Quantum free energy of a tilted Mexican hat at T = 1/3

With ħ and Boltzmann's constant 1, H = (p_x² + p_y²)/2 + V on the whole plane, and V = −x² + (1/2)x − y² + (x² + y²)². Bound F = −T ln Z, where Z = tr e^(−H/T).

Bounds are rounded outwards (lower ones down, upper ones up), and the gaps between them come from the printed numbers, unless stated otherwise.

Expanded, V = x⁴ + 2x²y² + y⁴ − x² − y² + (1/2)x.

Take a Gaussian state centred at (−1/5, 0) with covariances [3/10, 0; 0, 3/10] in position and [6/7, 0; 0, 6/7] in momentum. By Wick, ⟨x⁴⟩ = 859/2500, ⟨x²y²⟩ = 51/500, ⟨y⁴⟩ = 27/100, ⟨x²⟩ = 17/50 and ⟨y²⟩ = 3/10, so ⟨H⟩ = 6/7 + 859/2500 + 51/250 + 27/100 − 17/50 − 3/10 − 1/10 = 8179/8750. The covariances' product has eigenvalues (n + ½)² = 9/35, 9/35, and those Bose occupations give the entropy S = Σ[(n + 1)ln(n + 1) − n ln n] ≈ 0.08443. Any state has ⟨H⟩ − TS ≥ F (Gibbs–Bogoliubov), so F ≤ 0.9066.

Oscillator states |n,m⟩ of frequencies 5/3 and 5/3 about (−1/6, 0) have ⟨H⟩ ≈ 0.54n² + 0.72nm + 0.54m² + 1.2333n + 1.1667m + 0.90966, whose lowest values are 0.910, 2.616, 2.683, 5.110, 5.403, 5.536. By Peierls's inequality their Boltzmann factors sum to at most Z, so all those with n, m ≤ 17 together give F ≤ 0.9061.

From below, V = (3/4)x² + (3/4)y² + (1/2)x − 49/64 + P with P = (x² + y² − 7/8)² ≥ 0. Dropping P lowers every level, and leaves a harmonic well with floor −163/192 at (−1/3, 0) and ω² = 3/2, 3/2. The floor plus Σ T ln(2 sinh(ω/2T)), about −0.8490 + 0.6038 + 0.6038, gives F ≥ 0.3586.

Golden–Thompson, tr e^(A+B) ≤ tr e^A e^B, puts F above its classical value: Z ≤ (T/2π) ∫e^(−V/T). The first factor is 0.053052, and interval arithmetic puts the integral at most 8.287, so F ≥ 0.2739.

Jensen's inequality for paths about their centroid (Feynman–Hibbs) smears V with variance 1/(12T) = 1/4 into x⁴ + 2x²y² + y⁴ + x² + y² + (1/2)x. The same formula then bounds Z from below, with an integral of at least 0.83837, so F ≤ 1.0376.

Another split, picked for its gap in a larger basis, is V = (11/3)x² + (11/3)y² + (1/2)x − 49/9 + P with P = (x² + y² − 7/3)². Now keep P, and let Π project on the harmonic well's states of few quanta. The levels of ΠHΠ bound F from above. Replacing P by the smaller PΠ(ΠPΠ)⁻¹ΠP (Bazley–Fox) bounds it from below, and changes only finitely many harmonic levels, so the rest sum exactly. Gaps are relative to the estimated mean energy above V's minimum, Δ ≈ 1.51.
quanta | states | F ≥ | F ≤ | gap/Δ | time
1 | 3 | 0.613 | 1.198 | 39% | <0.01 s
2 | 6 | 0.840 | 0.856 | 1.1% | <0.01 s
4 | 15 | 0.8436 | 0.8488 | 0.34% | <0.01 s
6 | 28 | 0.84456 | 0.84476 | 0.013% | <0.01 s
8 | 45 | 0.844585 | 0.844661 | 0.0050% | 0.01 s
12 | 91 | 0.8445946 | 0.8445955 | 6.0×10⁻⁵% | 0.04 s
With 15 states the first levels lie in [0.849, 0.855], [2.39, 2.42], [2.42, 2.45], [4.31, 4.37], [4.31, 4.37], [4.81, 4.88]. With the first split, 45 states would leave an unrounded gap of 0.50% of Δ.

These are the bounds on F over a range of temperatures, with each simple method's parameters chosen anew.
T | harmonic: F ≥ | classical: F ≥ | 91 states | Gaussian: F ≤ | Peierls: F ≤ | Hibbs: F ≤
2/3 | 0.181 | 0.314 | [0.726, 0.727] | 0.813 | 0.808 | 0.781
1/3 | 0.358 | 0.273 | [0.844, 0.845] | 0.907 | 0.907 | 1.038
1/6 | 0.375 | 0.058 | [0.850, 0.851] | 0.911 | 0.910 | 1.883
1/12 | 0.376 | −0.167 | [0.850, 0.851] | 0.911 | 0.909 | 6.626